Exactly solvable pieces for the spin-1/2 Heisenberg model on a 1/4-depleted simple cubic lattice, J = (1, 3/4)

Spins 1/2 sit on an infinite simple cubic lattice with 1/4 of its sites removed. Its 3D cell has three sites (A1, A2, B), and A2(−1,0,0) is A2 shifted by (−1,0,0) cells. Each cell's six bonds form two symmetry classes:
class 1, J₁ = 1: A1–A2, A1–A2(−1,0,0), A1–A2(0,−1,0), A1–A2(−1,−1,0) (making sheets)
class 2, J₂ = 3/4: A1–B(0,0,1), A2–B (making three-site paths)
H = Σ J Sᵢ·Sⱼ counts each bond once, with ħ = 1. Bound the ground-state energy per site, e.

Decimal bounds are rounded outwards (lower ones down, upper ones up). Gaps and percentages come from the printed numbers.

Let cₖ be the mean of ⟨S·S⟩ over class k. The classes have 4/3 and 2/3 bonds per site, so e = (4/3)c₁ + (1/2)c₂. An operator inequality on a small piece, averaged over its symmetry copies, constrains c₁ and c₂ in any state. Minimizing e under such constraints gives a lower bound. A piece's sites are numbered as listed, and a sum of spins shares its letter with its quantum number.

Single bonds allow −3/4 ≤ c₁, c₂ ≤ 1/4, so e ≥ −11/8, with the optimum c = (−3/4, −3/4).

Stars.
(a) On the two-arm star {B, A2, A1(0,0,−1)}, K = S₂+S₃ and T = S₁+K give S₁·K = (1/2)T(T+1) − (1/2)K(K+1) − 3/8, with minimum −1 at (K, T) = (1, 1/2) (next 0 at (0, 1/2), then 1/2 at (1, 3/2)). Its two bonds of class 2 give 2c₂ ≥ −1, which the last optimum's −3/2 violates.
(b) On the five-arm star {A1, A2, A2(−1,0,0), A2(0,−1,0), B(0,0,1), A2(−1,−1,0)}, K = S₂+…+S₆ and T = S₁+K give S₁·K = (1/2)T(T+1) − (1/2)K(K+1) − 3/8, with minimum −7/4 at (K, T) = (5/2, 2) (next −5/4 at (3/2, 1), then −3/4 at (1/2, 0)). Its bonds 1–2, 1–3, 1–4, 1–6 (class 1) and 1–5 (class 2) give 4c₁ + c₂ ≥ −7/4, which the last optimum's −15/4 violates.
By (a) and (b), e = (1/12)(2c₂) + (1/3)(4c₁ + c₂) ≥ −1/12 − 7/12 = −2/3, now at c = (−5/16, −1/2).

Complete multipartite pieces.
(c) On the square {A1, A1(1,0,0), A2, A2(0,−1,0)} (opposite corners first), K = S₁+S₂, L = S₃+S₄ and T = K+L give K·L = (1/2)T(T+1) − (1/2)L(L+1) − (1/2)K(K+1), with minimum −2 at (K, L, T) = (1, 1, 0) (next −1 at (1, 1, 1)). Its four bonds of class 1 give 4c₁ ≥ −2, which the last optimum's −5/4 satisfies.
They gain nothing, as c = (−5/16, −1/2) still satisfies the one inequality kept for these pieces.

Trial states give upper bounds.
Put A2 down and A1 and B up, reversing with each step along the third axis. Then 4 of 4 and 2 of 2 bonds are antiparallel, so c = (−1/4, −1/4) and e ≤ −11/24 < −0.4583.
On each antiparallel bond, with i up and j down, now apply exp(−2iθ SˣᵢSʸⱼ), and write s = sin θ, u = cos θ. These gates commute, and a partner of spin S shortens a site's mean spin by u^(2S). Summing 2S over a site's partners gives m = 5 (A1, A2) and 2 (B). With g = uᵐ⁻¹, a gated bond's ⟨S·S⟩ is multiplied by gᵢgⱼ + s(gᵢ + gⱼ):
  c₁ = −(1/4)u⁸ − (1/2)su⁴
  c₂ = −(1/4)u⁵ − (1/4)su − (1/4)su⁴
At s = 0.23, c ≈ (−0.3043, −0.3258) and e ≤ −0.5686.

Each row keeps the pieces above it, except in the last column. Gaps run from the exact fractions above to the −0.5686 of the gated state, relative to its magnitude.
pieces added | inequalities kept for these pieces (the strongest for each left side) | e ≥ | gap | e ≥ from these and single bonds
single bonds | 4 | −1.3750 | 142% | −1.3750
stars | 6 | −0.6667 | 17% | −0.6667
complete multipartite pieces | 1 | −0.6667 | 17% | −1.0417
The last column also rests on:
  for complete multipartite pieces, e = (1/2)c₂ + (1/3)(4c₁) ≥ −3/8 − 2/3 = −25/24
Of the inequalities kept in all rows together, four aren't printed above, as no bound in the table needs them.

So −0.6667 ≤ e ≤ −0.5686. The gated state leaves slack 0.3484 in (a) and 0.2070 in (b). Multiplied by 1/12 and 1/3, that is 30% and 70% of the gap of 0.0981. With e ≤ −0.5686, the inequalities above force −0.460 ≤ c₁ ≤ −0.238; −0.500 ≤ c₂ ≤ 0.089.

Varying J₂ alone also uses:
  4c₁ ≥ −3/2, from equal weights on the four-arm star {A1, A2, A2(−1,0,0), A2(0,−1,0), A2(−1,−1,0)}
The bound is then a broken line:
J₂ | optimal c | e ≥
0 to 1/2 | (−3/8, −1/4) | −1/2 − (1/6)J₂
1/2 to 2 | (−5/16, −1/2) | −5/12 − (1/3)J₂